Testing the correlations of five spins 3/2

Let Cᵢⱼ = 4⟨Sᵢ·Sⱼ⟩, with ħ = 1. Does any state have these values?
  (a) C₁₂ = 2.6, C₁₃ = −12.6, C₁₄ = −6.6, C₁₅ = −5.1, C₂₃ = −3.1, C₂₄ = −6.6, C₂₅ = −13.6, C₃₄ = 2.1, C₃₅ = 1.6, C₄₅ = 1.6
  (b) C₁₂ = −4.8, C₁₃ = −3.7, C₁₄ = 1.2, C₁₅ = −8.7, C₂₃ = −9.7, C₂₄ = 2.2, C₂₅ = −2.7, C₃₄ = −12.2, C₃₅ = −0.8, C₄₅ = −3.2
  (c) C₁₂ = −7.6, C₁₃ = −5.6, C₁₄ = −0.9, C₁₅ = −5.9, C₂₃ = −1.4, C₂₄ = −6.6, C₂₅ = −8.1, C₃₄ = −12.6, C₃₅ = −8.1, C₄₅ = 1.6
  (d) C₁₂ = 6.3, C₁₃ = −1, C₁₄ = −1.5, C₁₅ = −11.3, C₂₃ = −3.5, C₂₄ = −5.5, C₂₅ = −6.3, C₃₄ = −12, C₃₅ = −2, C₄₅ = −1.5

(a) Each lies in a pair's range, [−15, 9]. The total spin S of a group fixes Σ Sᵢ·Sⱼ over its pairs at [S(S+1) − Σ s(s+1)]/2, and two groups with largest spins a ≥ b have a scalar product of at least −b(a + 1). So sums of C have floors, which the tables test on each group of sites.

For three sites, the sum over all pairs is at least 4·(3/4 − 3·(15/4))/2, at S = 1/2. The sum from each site in turn to the rest, such as C₁₂ + C₁₃, is at least 4·(−3/2)·4.
sites | all pairs ≥ −21 | each site with the rest ≥ −24
1 2 3 | −13.1 | −10, −0.5, −15.7
1 2 4 | −10.6 | −4, −4, −13.2
1 2 5 | −16.1 | −2.5, −11, −18.7
1 3 4 | −17.1 | −19.2, −10.5, −4.5
1 3 5 | −16.1 | −17.7, −11, −3.5
1 4 5 | −10.1 | −11.7, −5, −3.5
2 3 4 | −7.6 | −9.7, −1, −4.5
2 3 5 | −15.1 | −16.7, −1.5, −12
2 4 5 | −18.6 | −20.2, −5, −12
3 4 5 | 5.3 | 3.7, 3.7, 3.2

For four sites, the sum over all pairs is at least 4·(0 − 4·(15/4))/2, at S = 0. The sum from each site in turn to the rest, such as C₁₂ + C₁₃ + C₁₄, is at least 4·(−3/2)·(11/2). The three ways of splitting them into two pairs give sums such as C₁₃ + C₁₄ + C₂₃ + C₂₄, of at least 4·(−3)·4.
sites | all pairs ≥ −30 | each site with the rest ≥ −33 | two against two ≥ −48
1 2 3 4 | −24.2 | −16.6, −7.1, −13.6, −11.1 | −28.9, −5, −14.5
1 2 3 5 | −30.2 | −15.1, −14.1, −14.1, −17.1 | −34.4, −4, −22
1 2 4 5 | −27.7 | −9.1, −17.6, −11.6, −17.1 | −31.9, −7.5, −16
1 3 4 5 | −19 | −24.3, −8.9, −2.9, −1.9 | −8, −14, −16
2 3 4 5 | −18 | −23.3, 0.6, −2.9, −10.4 | −16.5, −13, −6.5

So no state has them: C₁₂ + C₁₃ + C₁₅ + C₂₃ + C₂₅ + C₃₅ = 2.6 − 12.6 − 5.1 − 3.1 − 13.6 + 1.6 = −30.2 is 0.67% beyond its floor.

(b) Each lies in a pair's range, [−15, 9].

sites | all pairs ≥ −21 | each site with the rest ≥ −24
1 2 3 | −18.2 | −8.5, −14.5, −13.4
1 2 4 | −1.4 | −3.6, −2.6, 3.4
1 2 5 | −16.2 | −13.5, −7.5, −11.4
1 3 4 | −14.7 | −2.5, −15.9, −11
1 3 5 | −13.2 | −12.4, −4.5, −9.5
1 4 5 | −10.7 | −7.5, −2, −11.9
2 3 4 | −19.7 | −7.5, −21.9, −10
2 3 5 | −13.2 | −12.4, −10.5, −3.5
2 4 5 | −3.7 | −0.5, −1, −5.9
3 4 5 | −16.2 | −13, −15.4, −4

sites | all pairs ≥ −30 | each site with the rest ≥ −33 | two against two ≥ −48
1 2 3 4 | −27 | −7.3, −12.3, −25.6, −8.8 | −10, −25.5, −18.5
1 2 3 5 | −30.4 | −17.2, −17.2, −14.2, −12.2 | −24.8, −24, −12
1 2 4 5 | −16 | −12.3, −5.3, 0.2, −14.6 | −8, −14.5, −9.5
1 3 4 5 | −27.4 | −11.2, −16.7, −14.2, −12.7 | −20.5, −27.8, −6.5
2 3 4 5 | −26.4 | −10.2, −22.7, −13.2, −6.7 | −13.5, −27.8, −11.5

So no state has them: C₁₂ + C₁₃ + C₁₅ + C₂₃ + C₂₅ + C₃₅ = −4.8 − 3.7 − 8.7 − 9.7 − 2.7 − 0.8 = −30.4 is 1.3% beyond its floor.

(c) Each lies in a pair's range, [−15, 9].

sites | all pairs ≥ −21 | each site with the rest ≥ −24
1 2 3 | −14.6 | −13.2, −9, −7
1 2 4 | −15.1 | −8.5, −14.2, −7.5
1 2 5 | −21.6 | −13.5, −15.7, −14
1 3 4 | −19.1 | −6.5, −18.2, −13.5
1 3 5 | −19.6 | −11.5, −13.7, −14
1 4 5 | −5.2 | −6.8, 0.7, −4.3
2 3 4 | −20.6 | −8, −14, −19.2
2 3 5 | −17.6 | −9.5, −9.5, −16.2
2 4 5 | −13.1 | −14.7, −5, −6.5
3 4 5 | −19.1 | −20.7, −11, −6.5

So no state has them: C₁₂ + C₁₅ + C₂₅ = −7.6 − 5.9 − 8.1 = −21.6 is 2.9% beyond its floor.

(d) Each lies in a pair's range, [−15, 9].

sites | all pairs ≥ −21 | each site with the rest ≥ −24
1 2 3 | 1.8 | 5.3, 2.8, −4.5
1 2 4 | −0.7 | 4.8, 0.8, −7
1 2 5 | −11.3 | −5, 0, −17.6
1 3 4 | −14.5 | −2.5, −13, −13.5
1 3 5 | −14.3 | −12.3, −3, −13.3
1 4 5 | −14.3 | −12.8, −3, −12.8
2 3 4 | −21 | −9, −15.5, −17.5
2 3 5 | −11.8 | −9.8, −5.5, −8.3
2 4 5 | −13.3 | −11.8, −7, −7.8
3 4 5 | −15.5 | −14, −13.5, −3.5

For four sites, the sum over all pairs is at least 4·(0 − 4·(15/4))/2, at S = 0. The sum from each site in turn to the rest, such as C₁₂ + C₁₃ + C₁₄, is at least 4·(−3/2)·(11/2). The three ways of splitting them into two pairs give sums such as C₁₃ + C₁₄ + C₂₃ + C₂₄, of at least 4·(−3)·4.
sites | all pairs ≥ −30 | each site with the rest ≥ −33 | two against two ≥ −48
1 2 3 4 | −17.2 | 3.8, −2.7, −16.5, −19 | −11.5, −10.7, −12.2
1 2 3 5 | −17.8 | −6, −3.5, −6.5, −19.6 | −22.1, −10.5, −3
1 2 4 5 | −19.8 | −6.5, −5.5, −8.5, −19.1 | −24.6, −12, −3
1 3 4 5 | −29.3 | −13.8, −15, −15, −14.8 | −26.8, −25.8, −6
2 3 4 5 | −30.8 | −15.3, −17.5, −19, −9.8 | −25.8, −23.3, −12.5

So no state has them: C₂₃ + C₂₄ + C₂₅ + C₃₄ + C₃₅ + C₄₅ = −3.5 − 5.5 − 6.3 − 12 − 2 − 1.5 = −30.8 is 2.7% beyond its floor.